Two qubits with XX coupling, and one mode with anisotropic coupling

With Pauli matrices X, Y, Z and an untruncated oscillator a, in units of a's quantum,
H = Z₁ + Z₂ + X₁X₂ + a†a + [(0.4(X₁ + X₂) + 0.2i(Y₁ + Y₂))a† + h.c.].
Bound the ground energy E from below, by sums of squares and by constraints on the ground state's moments.

Bounds are rounded outwards (lower ones down, upper ones up). Gaps and percentages come from the printed numbers.

H is real and commutes with Z₁Z₂(−1)^(a†a) and the relabelling (2 → 1, 1 → 2). A Ritz state with up to 6 quanta gives E ≤ −2.37815052, which is S ≈ 0.142 below the uncoupled level at −2.236. Dropping the square A†A with A = 0.4(X₁ + X₂) + 0.2i(Y₁ + Y₂) + a leaves −0.4 + 1.16(Z₁ + Z₂) + 0.68X₁X₂ − 0.08Y₁Y₂, so E ≥ −2.8414, a gap of 3.3 S.

Any other squares A†A may be dropped too, if what remains acts on the qubits alone. Letting A combine a, a† and qubit operators of the same symmetry gives −2.37894, closing 99.8% of that gap. No single further pair of terms, a symmetrized Pauli operator times a lowering and a raising operator, gains much.

Pruned and rounded, such a certificate is H = R + Σ Qᵢⱼvᵢ†vⱼ, with Q positive semidefinite and given by its lower triangle:
v = (X₁ + X₂, i(Y₁ + Y₂), i(Y₁Z₂ + Z₁Y₂), a, a†),
Q = [0.649; −0.447, 0.32; −0.08, 0.053, 0.011; 0.13, 0.008, −0.032, 0.883; 0.27, −0.192, −0.032, 0, 0.117].
Expanding reproduces H's terms with oscillators, here up to adjoints and relabelling:
X₁a: 0.13 + 0.27 = 0.4
iY₁a: −0.008 − 0.192 = −0.2
a†a: 0.883 + 0.117 = 1
iY₁Z₂a: 0.032 − 0.032 = 0
What remains is R = −2.077 − 0.32(X₁X₂ + Y₁Y₂ + Z₁Z₂), whose lowest eigenvalue gives E ≥ −2.397. This short version closes 96% of the first gap.

Allowing every A that is linear in the oscillator is the same as minimizing ⟨H⟩ over moments of degree 2 with all ⟨A†A⟩ ≥ 0, and gives −2.3781533. An eigenstate also has ⟨[H, O]⟩ = 0.
A ground state has ⟨O†[H, O]⟩ ≥ 0 as well, since O cannot lower its energy. One case limits the fourth moment:
O = a²: ⟨0.8(X₁a†²a + X₂a†²a) + 0.4i(Y₁a†²a + Y₂a†²a) + 2a†²a²⟩ ≤ 0.

In the table O runs over the products whose commutator fits the degree, and ⟨Oᵢ†[H, Oⱼ]⟩ is a positive matrix.
constraints | moments | lower bound | gap/S | time
degree 2: squares | 19 | −2.3781533 | 2.0e-5 | 10 ms
and [H, O] | 19 | −2.3781519 | 9.7e-6 | 10 ms
and O†[H, O] | 19 | −2.3781519 | 9.7e-6 | 30 ms
degree 4: squares alone | 44 | −2.3781533 | 2.0e-5 | 20 ms
and O†[H, O] for O = a² | 44 | −2.37815093 | 2.9e-6 | 30 ms
and [H, O] | 44 | −2.37815072 | 1.4e-6 | 30 ms
and O†[H, O] | 44 | −2.37815054* | 1.4e-7 | 60 ms
*Proved, but the solver was too inaccurate to tell whether these constraints give more.
Squares of degree 4 alone gain nothing, as their quartic terms cannot cancel. The solver's residuals are bounded with the ground state's ‖aᵏψ‖ ≤ 1.2ᵏ, which follows from taking those powers for O. Maximizing ⟨H⟩ under the last row's constraints gives E ≤ −2.3781505 with no trial state.

With ⟨H⟩ held below the Ritz bound, the sixth row encloses these moments of the equal mixture of ground states:
moment | first row's optimum (uncertified) | proved
⟨Z₁⟩ | −0.878 | [−0.8783, −0.8782]
⟨X₁X₂⟩ | −0.363 | [−0.3632, −0.3631]
⟨X₁a⟩ | −0.108 | [−0.1082, −0.1081]
⟨iY₁a⟩ | 0.153 | [0.1529, 0.1530]
⟨a²⟩ | 0.025 | [0.0252, 0.0253]
⟨a†a⟩ | 0.037 | [0.0368, 0.0369]